Certified correlations of the spin-1 XX chain with a field along z

Each site n ∈ ℤ has a spin Sₙ of length 1 (ħ = 1), and

H = Σₙ [SˣₙSˣₙ₊₁ + SʸₙSʸₙ₊₁ − Sᶻₙ].

Bound the mean of O = SˣₙSˣₙ₊₁ + SʸₙSʸₙ₊₁, averaged over n, in every ground state, and then other correlations.

Bounds, including those on probabilities, are rounded outwards (lower ones down, upper ones up). Widths and probabilities come from the printed bounds.

The spectrum of O runs from about −1.414 to about 1.414. A matrix-product state of bond dimension χ = 48 has energy at most U = −1.3265 per site. A ground state of H is a trial state for H + tΣₙO, so if that operator's energy is at least L(t), then t⟨O⟩ ≥ L(t) − U.

For t = 2, that operator is the sum of the translates of

K = 0.8 (Sˣ₁Sˣ₂ + Sʸ₁Sʸ₂) + 1.4 (Sˣ₂Sˣ₃ + Sʸ₂Sʸ₃) + 0.8 (Sˣ₃Sˣ₄ + Sʸ₃Sʸ₄) − 0.1 Sᶻ₁ − 0.4 Sᶻ₂ − 0.4 Sᶻ₃ − 0.1 Sᶻ₄.

The lowest sectors of K begin at −3.247 for total Sᶻ = −1, −3.559 for 0 and −3.560 for 1. So ⟨O⟩ ≥ (−3.560 + 1.3265)/2 ≥ −1.117.

For t = −0.5, take

K = 0.5 (Sˣ₁Sˣ₂ + Sʸ₁Sʸ₂) − 0.5 Sᶻ₁ − 0.5 Sᶻ₂.

The lowest sectors of K begin at −0.707 for total Sᶻ = 0, −1 for 1 and −1 for 2. So ⟨O⟩ ≤ (−1 + 1.3265)/(−0.5) ≤ −0.653.

Averaged over translations, any state's density matrix on S₁…S₅ has equal marginals on its first and last four spins. Minimizing the energy over all such matrices, at round values of t picked with hindsight from the optimization below, gives:

t | L(t) | ⟨O⟩
−0.5 | −1.001 | ≤ −0.651
−0.2 | −1.1767 | ≤ −0.749
−0.1 | −1.2612 | ≤ −0.653
0.2 | −1.5475 | ≥ −1.105
0.5 | −1.855 | ≥ −1.057
1 | −2.404 | ≥ −1.078

With t optimized for each side, and shown rounded, the interval closes as follows. Each row rests on separate certificates, which are not printed. At infinite t, H drops out, which leaves a bound on O alone, such as an end of its spectrum. Widths are fractions of the operator's spectral range.

cluster | L(0) | best t (lower, upper) | ⟨O⟩ | width | time
S₁S₂ | −1.50001 | ∞, −0.50 | −1.415 to −0.652 | 27% | 0.06 s
S₁S₂S₃ | −1.413 | 1.4, −0.50 | −1.160 to −0.652 | 18% | 0.1 s
S₁…S₄ | −1.367 | 1.33, −0.3102 | −1.107 to −0.732 | 13% | 0.2 s
S₁…S₅ | −1.357 | 0.426, −0.193 | −1.056 to −0.749 | 11% | 0.9 s

Without any U, S₁…S₅ allows −1.152 to 1.152; with U = −1.24999 (χ = 1), −1.127 to −0.527; with U = −1.3184 (χ = 2), −1.073 to −0.713.

The same method bounds other means. The last two columns, from the density matrix that gives L(0) and from the trial state, are uncertified.

operator | spectral range | proved on S₁…S₅ | width | at L(0) | trial state
SˣₙSˣₙ₊₁ + SʸₙSʸₙ₊₁ | 2.828 | −1.056 to −0.749 | 11% | −0.956 | −0.898
Sᶻₙ | 2 | 0.271 to 0.577 | 15% | 0.400 | 0.429
(Sᶻₙ)² | 1 | 0.469 to 0.645 | 18% | 0.544 | 0.564
SᶻₙSᶻₙ₊₁ | 2 | −0.106 to 0.241 | 17% | 0.021 | 0.067
SᶻₙSᶻₙ₊₂ | 2 | 0.009 to 0.286 | 14% | 0.107 | 0.151
SˣₙSˣₙ₊₂ + SʸₙSʸₙ₊₂ | 2.828 | 0.671 to 0.974 | 11% | 0.873 | 0.781
SᶻₙSᶻₙ₊₃ | 2 | 0.002 to 0.294 | 15% | 0.107 | 0.173
SˣₙSˣₙ₊₃ + SʸₙSʸₙ₊₃ | 2.828 | −0.975 to −0.597 | 13% | −0.873 | −0.707

These averages over n have consequences. The spin Sₙ has z component 0 with mean probability 35.5 to 53.1%. The sign of ⟨SᶻₙSᶻₙ₊₁⟩ stays open.